Borromean windows of AABC and its parts, in Gaussian wells

Particles move in the three-dimensional continuum at zero total momentum, with H = Σkᵢpᵢ² + gΣxᵢⱼ v(rᵢⱼ), p = −i∇ and v(r) = −exp(−r²). Here k = ħ²/2m is 1 for A, 1 for B and 1/3 for C, and x is 0.5 for AA, 1 for AB, 0.67 for AC and 0.67 for BC. Like particles are bosons. For AAB, AAC, ABC and AABC, numbered as written, bound the critical g above which H has negative spectrum. Which can be bound while none of their parts is?

Bounds are rounded outwards (lower ones down, upper ones up), which can only narrow a proved window. The table's ratios come from the printed bounds, and are also rounded outwards.

Counting nodes at zero energy shows that p² + gv first binds at g₀ ∈ [2.684, 2.6841]. So a pair binds at g₀(kᵢ + kⱼ)/x, which is in [10.736, 10.737] for AA, [5.368, 5.369] for AB, [5.341, 5.342] for AC and [5.341, 5.342] for BC.
If the kinetic energy T is at least Σaᵢⱼpᵢⱼ², with each pᵢⱼ conjugate to rᵢⱼ, then H ≥ 0 for g ≤ g₀ min(a/x). The naive shares (kᵢ + kⱼ)/(number of bodies − 1) drop each pair's overall motion, and Hall and Post's (kᵢ + kⱼ)(mᵢ + mⱼ)/Σm do not. Better still, take a simplex with squared edges Dᵢⱼ, put (Dⱼₗ − Dᵢₗ)/2Dᵢⱼ of each spectator's pₗ into pᵢⱼ, match T whenever pᵢ = −pⱼ and the rest vanish, and tune D until a is nearly proportional to x. Shares and their equations are exact rationals, used unrounded, and decimals of a/x are rounded down. In the other direction, a trial state has negative energy above g = ⟨T⟩/⟨−Σxv⟩.

AAB. For AA and AB, the naive a/x = (2, 1) gives 2.684, and Hall and Post's (8/3, 4/3) gives 3.578. Edges D₁₂ = 26 and D₁₃ = 21 give p₁₂ = (p₁ − p₂)/2 and p₁₃ = (p₁ − p₃)/2 − (5/42)p₂. Matching needs
a₁₂ + (338/441) a₁₃ = 2
(1/4) a₁₂ + (505/441) a₁₃ = 2
so T = (668/841) p₁₂² + (1323/841) (p₁₃² + p₂₃²). Now a/x ≥ (1.588, 1.573), and nothing binds up to 4.221. A Gaussian with ⟨r²⟩ ≈ (3.56, 2.90) has ⟨T⟩ ≤ 2.943 and ⟨Σxv⟩ ≤ −0.4786, so its energy is negative from g = 6.150.

AAC. For AA and AC, the naive a/x = (2, 0.9950) gives 2.670, and Hall and Post's (8/5, 1.592) gives 4.272. Edges D₁₂ = 9 and D₁₃ = 6 give p₁₂ = (p₁ − p₂)/2 and p₁₃ = (p₁ − p₃)/2 − (1/4)p₂. Matching needs
a₁₂ + (9/8) a₁₃ = 2
(1/4) a₁₂ + (17/16) a₁₃ = 4/3
so T = (4/5) p₁₂² + (16/15) (p₁₃² + p₂₃²). Now a/x ≥ (8/5, 1.592), and nothing binds up to 4.272. A Gaussian with ⟨r²⟩ ≈ (4.11, 2.79) has ⟨T⟩ ≤ 2.160 and ⟨Σxv⟩ ≤ −0.3463, so its energy is negative from g = 6.238.

ABC. For AB, AC and BC, the naive a/x = (1, 0.9950, 0.9950) gives 2.670, and Hall and Post's (4/5, 1.592, 1.592) gives only 2.147. Edges D₁₂ = 25, D₁₃ = 20 and D₂₃ = 20 give p₁₂ = (p₁ − p₂)/2, p₁₃ = (p₁ − p₃)/2 − (1/8)p₂ and p₂₃ = (p₂ − p₃)/2 − (1/8)p₁. Matching needs
a₁₂ + (25/64) a₁₃ + (25/64) a₂₃ = 2
(1/4) a₁₂ + a₁₃ + (9/64) a₂₃ = 4/3
(1/4) a₁₂ + (9/64) a₁₃ + a₂₃ = 4/3
so T = (476/363) p₁₂² + (320/363) p₁₃² + (320/363) p₂₃². Now a/x ≥ (1.311, 1.315, 1.315), and nothing binds up to 3.518. A Gaussian with ⟨r²⟩ ≈ (3.39, 2.79, 2.79) has ⟨T⟩ ≤ 2.293 and ⟨Σxv⟩ ≤ −0.4469, so its energy is negative from g = 5.131.

AABC. For AA, AB, AC and BC, the naive a/x = (4/3, 2/3, 0.6633, 0.6633) gives 1.780, and Hall and Post's (4/3, 2/3, 1.326, 1.326) gives 1.789. Edges D₁₂ = 107, D₁₃ = 92, D₁₄ = 75 and D₃₄ = 67 give p₁₂ = (p₁ − p₂)/2, p₁₃ = (p₁ − p₃)/2 − (15/184)p₂ − (1/23)p₄, p₁₄ = (p₁ − p₄)/2 − (16/75)p₂ − (1/6)p₃ and p₃₄ = (p₃ − p₄)/2 − (17/134)(p₁ + p₂). Matching needs
a₁₂ + 0.6763 a₁₃ + 1.0177 a₁₄ ≈ 2
(1/4) a₁₂ + 1.1751 a₁₃ + 0.4466 a₁₄ + 0.3930 a₃₄ ≈ 2
(1/4) a₁₂ + 0.2968 a₁₃ + 1.0822 a₁₄ + 0.1392 a₃₄ ≈ 1.333
0.4168 a₁₃ + (2/9) a₁₄ + a₃₄ ≈ 1.333
so T ≈ 0.5447 p₁₂² + 1.069 (p₁₃² + p₂₃²) + 0.7193 (p₁₄² + p₂₄²) + 0.7278 p₃₄². Now a/x ≥ (1.089, 1.069, 1.073, 1.086), and nothing binds up to 2.869. A Gaussian with ⟨r²⟩ ≈ (3.84, 3.32, 2.75, 2.52) has ⟨T⟩ ≤ 3.598 and ⟨Σxv⟩ ≤ −0.8555, so its energy is negative from g = 4.206.

Sums of correlated Gaussians (their number and time in brackets) give upper bounds. The last column is the critical g relative to the g at which one of the cluster's pairs first binds, so it is at most 1.
cluster | critical g ≥ | ≤, small basis | ≤, large basis | ratio
AAB | 4.221 | 4.964 (8, 0.1 s) | 4.937 (32, 1.0 s) | [0.786, 0.920]
AAC | 4.272 | 5.010 (8, 0.1 s) | 4.982 (32, 1.1 s) | [0.799, 0.933]
ABC | 3.518 | 4.251 (8, 0.1 s) | 4.207 (32, 0.6 s) | [0.658, 0.788]
AABC | 2.869 | 3.650 (10, 0.2 s) | 3.626 (48, 3.8 s) | [0.537, 0.679]
AAB is bound with no bound part for 4.937 < g ≤ 5.368. AAC is bound with no bound part for 4.982 < g ≤ 5.341. ABC is bound with no bound part for 4.207 < g ≤ 5.341. AABC has negative spectrum before any pair does, but ABC is only excluded up to 3.518, so which of them binds first is undecided.